Bounds on the spin states of a linear bridge between formally t₂g¹ and t₂g⁵ ions

The cluster has eight orbitals and 10 electrons, with model parameters in eV:
- ion A: orbitals xz, yz and xy at ε = 0.5, with xy raised by 0.3; U = 3, J = 0.5
- ligand L: orbitals x and y at ε = −8; U = 4, J = 0.8
- ion B: orbitals xz, yz and xy at ε = −8, with xy raised by 0.3; U = 3, J = 0.5
Each atom has Σ εᵢnᵢ + U Σ nᵢ↑nᵢ↓, plus Kanamori's (U − 5J/2)nᵢnⱼ − 2J Sᵢ·Sⱼ + J(c†ᵢ↑c†ᵢ↓cⱼ↓cⱼ↑ + h.c.) for each pair of its orbitals. The hopping −t Σσ (c†ᵢσ cⱼσ + h.c.) has t = 0.7 for A(xz)–L(x), A(yz)–L(y), B(xz)–L(x) and B(yz)–L(y).

E(S) is this finite model's lowest energy with total spin S, measured from −35.2 eV, the rounded minimum without hopping. Which spin is lowest, and how much of the Hilbert space does a proof need?

Bounds are rounded outwards (lower ones down, upper ones up, after a tiny safety margin that can shift even round values). Unless stated otherwise, differences and percentages come from the printed numbers.

Write n(s) for an atom with n electrons and spin s. The atomic multiplets used below are
- A: 0(0) at 0; 1(1/2) at 0.5; 2(1) at 2.5; 2(0) at 3.5 and 3.841
- L: 2(1) at −14.4; 3(1/2) at −16; 4(0) at −16
- B: 4(1) at −20.2 and −19.9; 4(0) at −19.2; 5(1/2) at −19.7 and −19.4; 6(0) at −17.4

Sort the states of spin S into classes by the multiplet on each atom. If a state's parts have lengths xₖ, then ⟨H⟩ ≥ Σ fₖxₖ² − 2Σ τₖₗxₖxₗ, where fₖ is class k's atomic energy and τₖₗ, for l < k, is the norm of the hopping between two classes. So this comparison matrix's lowest eigenvalue bounds E(S) from below. H also conserves the parity of the electron count in each of {A(xz), L(x), B(xz)}, {A(yz), L(y), B(yz)}, A(xy) and B(xy), so each parity sector can have its own matrix, and E(S) is at least the least of their bounds. Numerically a lowest state lies in (even, even, even, even) for S = 0 and (odd, even, even, odd) for S = 1. There the matrix has 125 classes for S = 0 and 89 classes for S = 1, of which the table lists the main ones.

class | A L B | f | τ to earlier rows, S = 0 | τ to earlier rows, S = 1 | x² at the bound, S = 0 | true weight
1 | 1(1/2) 4(0) 5(1/2) | 0 | no such state | – | – | –
2 | 1(1/2) 4(0) 5(1/2) | 0.3 | – | no such state | 0.583 | 0.613
3 | 2(1) 4(0) 4(1) | 1.5 | no such state | – | – | –
4 | 0(0) 4(0) 6(0) | 1.8 | – | no such state | 0.045 | 0.046
5 | 2(1) 4(0) 4(1) | 1.8 | – | no such state | 0.021 | 0.022
6 | 2(1) 3(1/2) 5(1/2) | 2 | no such state | 0.857 to 1, 0.700 to 3 | – | –
7 | 1(1/2) 3(1/2) 6(0) | 2.3 | 0.700 to 2, 1.40 to 4 | no such state | 0.143 | 0.136
8 | 2(1) 3(1/2) 5(1/2) | 2.3 | 0.857 to 2, 0.990 to 5 | no such state | 0.112 | 0.116
9 | 2(1) 4(0) 4(0) | 2.5 | no such state | 0.700 to 6 | – | –
10 | 2(0) 3(1/2) 5(1/2) | 3 | no such state | 0.700 to 1 | – | –
11 | 2(0) 3(1/2) 5(1/2) | 3.3 | 0.700 to 2 | no such state | 0.043 | 0.031
12 | 2(0) 3(1/2) 5(1/2) | 3.341 | no such state | 0.362 to 1 | – | –
13 | 2(0) 3(1/2) 5(1/2) | 3.641 | 0.362 to 2 | no such state | 0.011 | 0.007
14 | 2(1) 2(1) 6(0) | 5.9 | 1.21 to 7, 0.990 to 8 | no such state | 0.015 | 0.015
the rest | … | … | … | … | 0.027 | 0.014

With their entries unrounded, the whole matrices' lowest eigenvalues are at least −0.690 and −0.635. Next, keep all states below a cut in f. Alone they give an upper bound. Keeping their coupling to the rest, whose own block is replaced by floors from its comparison matrix, gives a lower bound. For S = 0 the cuts keep 9, 43, 121, 319 and 521 of 1176 states. The last row is a verified diagonalization, and the others took 23 s in all.

method | E(0) | E(1)
classes by charge alone | ≥ −1.197 | ≥ −1.132
classes by multiplet | ≥ −0.690 | ≥ −0.808
classes by multiplet and parity | ≥ −0.690 | ≥ −0.808
cut at 1 eV | [−0.690, 0.001] | [−0.808, 0.001]
cut at 3 eV | [−0.690, −0.352] | [−0.707, −0.347]
cut at 6 eV | [−0.666, −0.546] | [−0.586, −0.521]
cut at 10 eV | [−0.629, −0.588] | [−0.559, −0.537]
cut at 16 eV | [−0.624, −0.617] | [−0.556, −0.555]
all states | [−0.6223, −0.6222] | [−0.5557, −0.5556]

For S = 0 the multiplet bound in the sector shown misses the last row's upper end by 0.0678 eV, or 11% of |E(0)|, which measures the gain from hopping. Making the true state's couplings between classes all negative accounts for 12% of the unrounded slack; that part is interference around loops of classes. The ground state is a singlet, as the same diagonalization puts the spins not shown at or above 0.82 eV, and the triplet is 66.5 to 66.7 meV higher. Given its upper bound, the rows down to the cut at 6 eV already exclude the other spin shown. Comparing the bounds by multiplet and parity with each other would wrongly favour S = 1.

With every hopping scaled, the bound by multiplet and parity and a Lanczos vector give these brackets.

factor | E(0) | E(1) | width/|E(0)|
0.25 | [−0.03710, −0.03698] | [−0.03732, −0.03697] | 0.32%
0.5 | [−0.1480, −0.1462] | [−0.1515, −0.1460] | 1.2%
1.5 | [−1.909, −1.679] | [−2.498, −1.324] | 14%
2 | [−3.418, −2.921] | [−4.500, −2.415] | 17%